A two-dimensional donor in a disc with a magnetic field and a flux line: local-energy bounds

In effective atomic units, H = ½(−i∇ + A)² − 1/r acts in the 2D continuum region r < 1.5, with ψ = 0 at r = 1.5. The vector potential A_φ = 2r + 0.25/r describes a uniform field B = 4 and a line of 0.25 flux quanta at the centre. States go as e^(imφ). The wave function is regular at r = 0. Bound E, the lowest level with m = −2, from both sides. Levels are counted within that sector.

Bounds, including intermediate ones, are rounded outwards (lower ones down, upper ones up). Gaps and shortfalls come from the printed numbers.

Here ½(m/r + A_φ)² = (49/32)/r² − 3.5 + 2r², so the kinetic energy has angular momentum 7/4. The terms −3.5 + 2r² are at least −3.5. Removing the wall at r = 1.5 lowers every level, to the Coulomb level n = 7/4 + 1/2 = 9/4, so E ≥ −1²/(2·2.25²) − 3.5 ≥ −3.599. A share 0.14 of the kinetic energy holds −1/r above its level n = 9/4, −(8/81)/0.14. The other 0.86 sees the empty cavity, whose lowest level exceeds 5.155, so E ≥ 0.86·5.155 − (8/81)/0.14 − 3.5 ≥ 0.2278. The tangent 1/r ≤ (13/32)/r² + 8/13 turns the empty cavity's Bessel order 7/4 into 3/2. That function's first positive zero exceeds 4.493, so E ≥ 4.493²/4.5 − 8/13 − 3.5 ≥ 0.3706.

Put r = 1.5x and write the radial function as r^(7/4) f(x). On 0 < x < 1,
  Hf = [−4x f″ − 18f′ − (12 + 63x − 81x³)f]/(18x).
The boundary condition is f(1) = 0. If f > 0 inside, E lies between the extremes of the local energy e = Hf/f (Barta). For e to stay finite, f needs f′(0) = −(2/3)f(0) (the cusp) and f″(1) = −(9/2)f′(1).

For f = a₀ + a₁x + a₂x² + a₃x³ that means 2a₀ + 3a₁ = 0, a₀ + a₁ + a₂ + a₃ = 0 and 9a₁ + 22a₂ + 39a₃ = 0, so f = 51 − 34x − 57x² + 40x³ = (1 − x)(51 + 17x − 40x²). Then e = (−99 − 197x + 2217x² + 459x³ − 1080x⁴)/(306 + 102x − 240x²), which is least near x = 0.04 and greatest at x = 1, so −0.34 ≤ E ≤ 325/42.

Degree 4 allows:
  f = (1 − x)(12 + 4x − 23x² + 11x³) = 12 − 8x − 27x² + 34x³ − 11x⁴,
  f′ = −8 − 54x + 102x² − 44x³,
  f″ = −54 + 204x − 132x²,
  18x·Hf = 528x − 1824x² + 3585x³ − 2658x⁴ − 1494x⁵ + 2754x⁶ − 891x⁷,
  e = (176 − 432x + 763x² − 123x³ − 621x⁴ + 297x⁵)/(72 + 24x − 138x² + 66x³).
Expand both polynomials in x^j(1 − x)^(5 − j):
j | numerator | denominator | ratio
0 | 176 | 72 | 2.44
1 | 448 | 384 | 1.17
2 | 795 | 678 | 1.17
3 | 1334 | 516 | 2.59
4 | 574 | 174 | 3.30
5 | 60 | 24 | 2.50
The denominators are positive, so f has no other zero and e is a weighted mean of the ratios. Rows 1 and 4, rounded outwards, prove 1.16 ≤ E ≤ 3.30. Subdivision sharpens that to 1.56 ≤ E ≤ 2.80, with e least near x = 0.30.

Degree 9 does better:
  f = (1 − x)(141 + 47x − 250x² − 78x³ + 211x⁴ + 204x⁵ − 421x⁶ + 229x⁷ − 43x⁸) = 141 − 94x − 297x² + 172x³ + 289x⁴ − 7x⁵ − 625x⁶ + 650x⁷ − 272x⁸ + 43x⁹,
  f′ = −94 − 594x + 516x² + 1156x³ − 35x⁴ − 3750x⁵ + 4550x⁶ − 2176x⁷ + 387x⁸,
  f″ = −594 + 1032x + 3468x² − 140x³ − 18750x⁴ + 27300x⁵ − 15232x⁶ + 3096x⁷,
  18x·Hf = 5313x − 3930x² − 6612x³ − 20728x⁴ + 100320x⁵ − 169227x⁶ + 155080x⁷ − 57603x⁸ − 34005x⁹ + 49941x¹⁰ − 22032x¹¹ + 3483x¹²,
  e = (5313 + 1383x − 5229x² − 25957x³ + 74363x⁴ − 94864x⁵ + 60216x⁶ + 2613x⁷ − 31392x⁸ + 18549x⁹ − 3483x¹⁰)/(2538 + 846x − 4500x² − 1404x³ + 3798x⁴ + 3672x⁵ − 7578x⁶ + 4122x⁷ − 774x⁸).
Expand both polynomials in x^j(1 − x)^(10 − j):
j | numerator | denominator | ratio
0 | 5313 | 2538 | 2.0934
1 | 54513 | 26226 | 2.0786
2 | 246303 | 117324 | 2.0993
3 | 619559 | 297612 | 2.0818
4 | 978154 | 472014 | 2.0723
5 | 1026527 | 491148 | 2.0901
6 | 716804 | 343188 | 2.0887
7 | 334510 | 160974 | 2.0780
8 | 101912 | 48996 | 2.0800
9 | 18372 | 8820 | 2.0830
10 | 1512 | 720 | 2.1000
Rows 4 and 10, rounded outwards, prove 2.0722 ≤ E ≤ 2.1000. Subdivision sharpens that to 2.0828 ≤ E ≤ 2.1000, with e least near x = 0.77.

The next level in the sector is Δ ≈ 8.99 higher. Polynomials fitted to flatten e about a numerical solution's energy, checked exactly, give:
degree | lower | upper | gap/Δ | seconds
5 | 1.65 | 2.55 | 0.10 | 0.009
7 | 2.057 | 2.111 | 0.0060 | 0.01
9 | 2.0828 | 2.0846 | 2.0e-4 | 0.01
11 | 2.083690 | 2.083719 | 3.2e-6 | 0.02
14 | 2.08370475 | 2.08370515 | 4.4e-8 | 0.03

At E ≈ 2.084 the eigenfunction's series begins 1 − 0.667x − 2.10x² + 1.18x³ + 2.32x⁴ − 1.18x⁵, and f/141 begins 1 − 0.667x − 2.11x² + 1.22x³ + 2.05x⁴ − 0.0496x⁵. The printed f of degree 9 has ⟨r⟩ ≈ 0.8521, against 0.8521 for the eigenfunction (both uncertified). Its bounds are 0.0019 Δ apart, while its mean energy is only 3.4e-9 Δ above E (from unrounded values). The comparison bounds fall short of the best upper bound by 0.63 Δ (free atom), 0.21 Δ (shared kinetic energy) and 0.19 Δ (inverse-square tangent).

Local-energy bounds on the lowest level at five values of m:
m | lower | upper
1 | 6.4534 | 6.4535
0 | 0.8208 | 0.8209
−1 | 0.8101 | 0.8102
−2 | 2.0837 | 2.0838
−3 | 3.5693 | 3.5694
So E lies above the lowest levels of m = 0 and −1, and below every level of m = 1 and −3.